Stability against breakup of μ⁺ e⁺ e⁻ e⁻

Four point charges move in continuous three-dimensional space, with H = Σ pᵢ²/2mᵢ + Σᵢ<ⱼ qᵢqⱼ/rᵢⱼ and ħ = 1. Particles 1 to 4 are μ⁺, e⁺, e⁻, e⁻, with charges +1, +1, −1, −1 and masses 206.77, 1, 1, 1 in electron masses, so that energies are in hartree. Only Coulomb forces act, and nothing decays. E is the bottom of the spectrum, at zero total momentum, with identical particles symmetric in space. Labels such as 13 name groups of particles. Is there a bound state, and by how much?

All bounds are rounded outwards (lower ones down, upper ones up), with T and the required −V rounded up. Percentages come from the printed numbers and, except the first trial function's, are rounded down.

By the HVZ theorem the continuum starts at the lowest breakup into two fragments. A trial energy proves binding only against lower bounds on those. A fragment with no attraction counts as 0, and a pair with attraction −g/r and ν = 1/mᵢ + 1/mⱼ has −g²/(2ν). Triples are bounded below by a verified local energy (Barta) or by their pairs. Upper bounds come from Gaussians or from their own breakups. Rounded outwards:
13 (μ⁺ e⁻), 14: g = 1, ν = 1/206.77 + 1, energy [−0.49760, −0.49759]
23 (e⁺ e⁻), 24: g = 1, ν = 2, energy −0.25
123 (μ⁺ e⁺ e⁻), 124: [−0.49837, −0.49759], not shown to be below its pair 13
134 (μ⁺ e⁻ e⁻): [−0.52777, −0.52505], at least 5.5% below its pair 13
234 (e⁺ e⁻ e⁻): [−0.26380, −0.26200], at least 4.8% below its pair 23

The breakups, up to symmetry, are:
fragments | their charges | energy
13 + 24 | 0, 0 | [−0.74760, −0.74759]
134 + 2 | −1, +1 | [−0.52777, −0.52505]
123 + 4 | +1, −1 | [−0.49837, −0.49759]
234 + 1 | −1, +1 | [−0.26380, −0.26200]
12 + 34 | +2, −2 | 0
The lowest is 13 + 24.

A first trial function is exp(−Σ aᵢⱼrᵢⱼ²), with a₁₃ = a₁₄ = 0.12, a₂₃ = a₂₄ = 0.029 and the rest zero. Its kinetic energy is (3/2)Σaν ≈ (3/2)(2 × 0.12 × 1.005 + 2 × 0.029 × 2) ≈ 0.536. Each ⟨1/r⟩ is √(8/(πΩ)), where Ω is the pair's resistance in a network of conductances aᵢⱼ: Ω₁₂ = 21.41, Ω₁₃ = Ω₁₄ = 7.522, Ω₂₃ = Ω₂₄ = 20.60, Ω₃₄ = 13.42. The potential energy is 0.3449 − 2 × 0.5818 − 2 × 0.3516 + 0.4356 ≈ −1.086. The total, about −0.550, is 26% short of −0.74760.

Sums of such Gaussians, symmetrized and with every aᵢⱼ locally optimized as a random search adds terms, under a growing cap on their widths, give in ball arithmetic the upper bounds U. Margins are relative, and rounded down.
Gaussians | U | margin below −0.74760 | seconds
1 | −0.650 | −13.1% | 0.02
3 | −0.740 | −1.02% | 0.07
8 | −0.772 | 3.26% | 0.3
20 | −0.78395 | 4.86% | 1.1
60 | −0.78612 | 5.15% | 2.8
200 | −0.78631 | 5.17% | 14

U first passes −0.74760 with eight Gaussians. The system is bound, by at least 0.0387. A separate splitting of H into triples gives E ≥ −0.9035, so the binding energy is at most 0.156.

In the last trial state (⟨1/r⟩ is rounded so as to raise the energy, and ⟨r⟩ is uncertified):
pairs | qᵢqⱼ | ⟨1/r⟩ | ⟨r⟩ | ⟨r⟩ of the pair alone
12 | +1 | 0.34606 | 3.68 | –
13, 14 | −1 | 0.72573 | 2.33 | 1.51
23, 24 | −1 | 0.41790 | 3.49 | 3.00
34 | +1 | 0.36859 | 3.59 | –
Its potential energy is thus V ≤ −1.5726, and its kinetic energy is found to be T ≤ 0.59170/m₁ + 0.13669/m₂ + 0.32339/m₃ + 0.32339/m₄. For other masses the same state, best dilated, gives E ≤ −V²/(4T). That proves binding if it's below each breakup whose fragments don't have opposite charges, since a 1/r tail binds any that do. For example:
change | T | E ≤ | those breakups ≥ | verdict
m₂ × 0.5 | 0.92303 | −0.6698 | −0.6643 (13 + 24) | bound
m₂ × 0.9 | 0.80152 | −0.7713 | −0.7345 (13 + 24) | bound
m₂ × 1.1 | 0.77391 | −0.7988 | −0.7595 (13 + 24) | bound
m₂ × 2 | 0.71799 | −0.8611 | −0.8310 (13 + 24) | bound
m₃ × 0.5 | 1.1098 | −0.5570 | −0.6643 (14 + 23) | undecided
m₃ × 0.9 | 0.82227 | −0.7519 | −0.7345 (14 + 23) | bound
m₃ × 1.1 | 0.75694 | −0.8167 | −0.7971 (13 + 24) | bound
m₃ × 2 | 0.62464 | −0.9897 | −1.2405 (13 + 24) | undecided
m₃ and m₄ × 0.5 | 1.4332 | −0.4313 | −0.4161 (13 + 24) | bound
m₃ and m₄ × 0.9 | 0.85820 | −0.7204 | −0.6849 (13 + 24) | bound
m₃ and m₄ × 1.1 | 0.72754 | −0.8498 | −0.8090 (13 + 24) | bound
m₃ and m₄ × 2 | 0.46295 | −1.3354 | −1.3238 (13 + 24) | bound
At the original masses it's enough that −V ≥ 1.5335 > √(4 × 0.78634 × 0.74760). The repulsions add up to at most 0.7147 and can only raise thresholds, so they could all be 5.4% stronger.

Suppose that only one level of the trial state's symmetry lay below ρ = −0.74760, which isn't proved. With the state's variance of 0.0125 and ρ − U ≥ 0.0387, Temple's inequality would give E ≥ −0.7863122 − 0.0125/0.0387 ≥ −1.110, no better than −0.9035. A further calculation, which weights the residual by the inverse kinetic energy (Lehmann and Goerisch), would give −0.786649. Without the hypothesis, this shows only that some level lies between that value and ρ.